Quantum Max Cut on a triangle-free graph with 12 vertices and 16 edges

On 12 qubits, hᵢⱼ = (1 − SWAPᵢⱼ)/2 projects on a singlet. Bound the top eigenvalue λ of Σ hᵢⱼ over the 16 edges 1–2, 1–8, 2–3, 2–10, 3–4, 4–5, 4–11, 5–6, 6–7, 6–12, 7–8, 8–9, 9–10, 9–12, 10–11, 11–12.

Bounds are rounded outwards (lower ones down, upper ones up). Percentages come from the printed bounds, and the share of λ that the matching achieves is rounded down.

Any state's score bounds λ from below. A maximum cut, {1,3,5,7,10,12} | {2,4,6,8,9,11}, misses 4–11, 8–9, and scores 14/2 as a product state. Singlets on the matching 1–8, 2–3, 4–5, 6–7, 9–10, 11–12 leave 1/4 on the other edges, and score 6 + 10/4 = 8.5.

From above, a star of d edges has Σh ≤ (d+1)/2, so the positive parts of 2⟨h⟩ − 1 form a fractional matching. Its dual, yᵢ + yⱼ ≥ 1 with y = 1 on {2,4,6,8,9,11} (0 elsewhere), gives λ ≤ (16 + 6)/2 = 11.

Squares of Hermitian operators are nonnegative, and expand by h² = h and {hᵢⱼ, hᵢₖ} = (hᵢⱼ + hᵢₖ − hⱼₖ)/2. Images are under the 8 symmetries generated by (2 8)(3 7)(4 6)(9 10)(11 12) and (1 3)(4 8)(5 7)(9 11).
  (9 − 5(h₁,₂ + h₂,₃) − 3h₂,₁₀)² = 81 − 45(h₁,₂ + h₂,₃) − 30h₂,₁₀ − 12.5h₁,₃ − 7.5(h₁,₁₀ + h₃,₁₀), weight 2, 4 images
  (9 − 3h₂,₁₀ − 5(h₉,₁₀ + h₁₀,₁₁))² = 81 − 30h₂,₁₀ − 45(h₉,₁₀ + h₁₀,₁₁) − 7.5(h₂,₉ + h₂,₁₁) − 12.5h₉,₁₁, weight 1, 4 images
The weighted sum is ≥ 0, with constant 4×2×81 + 4×81 = 972. Dropping non-edges, each coefficient of −h should reach 90:
  8 edges like 1–2: 2×45 = 90
  2–10, 4–11, 6–12, 8–9: 2×30 + 30 = 90
  9–10, 9–12, 10–11, 11–12: 2×45 = 90
So λ ≤ 972/90 = 10.8.

Diagonalization certifies 9.8347 ≤ λ ≤ 9.8348. Measured from the lower end, the stars are 12% off and these squares 9.8%. At level k of a hierarchy, a semidefinite program finds the best sum of squares of degree-k polynomials in Paulis or swaps:
  Pauli level 1 (13 moments): λ ≤ 13.9853, 42% off
  swap level 1 (225 moments): λ ≤ 10.1818, 3.5% off
  Pauli level 2 (225 moments, 0.1 s): λ ≤ 9.9184, 0.85% off
  swap level 1 plus products of two edges (727 moments, 0.6 s): λ ≤ 9.8363, 0.016% off

Uncertified ⟨h⟩ at swap level 1 (in brackets, the top eigenstate), for one edge of each symmetry class: 0.68 (0.69) on 1–2, 0.49 (0.34) on 2–10, 0.69 (0.73) on 9–10. The relaxation puts 7.532 on the 21 pairs within {1,2,8…12}, where a total spin ≥ 1/2 allows (7 − 1)(7 + 3)/8 = 7.5. That constraint with its symmetry images gives 10.1747, closing 2% of the gap.

Total spin 6 scores 0. For each lower total spin S, the top eigenvalue, and its bound from swap level 1 with ⟨hS²⟩ = S(S+1)⟨h⟩ imposed:
  S = 5, irrep [11,1], dimension 12 − 1 = 11: x/2 ≈ 2.707, where x² − 8x + 14 = 0; bound 2.749
  S = 4, irrep [10,2], dimension 66 − 12 = 54: 4.926; bound 5.314
  S = 3, irrep [9,3], dimension 220 − 66 = 154: 6.815; bound 7.462
  S = 2, irrep [8,4], dimension 495 − 220 = 275: 8.522; bound 9.026
  S = 1, irrep [7,5], dimension 792 − 495 = 297: 9.365; bound 9.973
  S = 0, irrep [6,6], dimension 924 − 792 = 132: 9.835; bound 10.090
Only S = 0 and 1 have bounds reaching λ.

By the printed squares alone, the matching achieves 8.5/10.8 ≥ 78.7% of λ.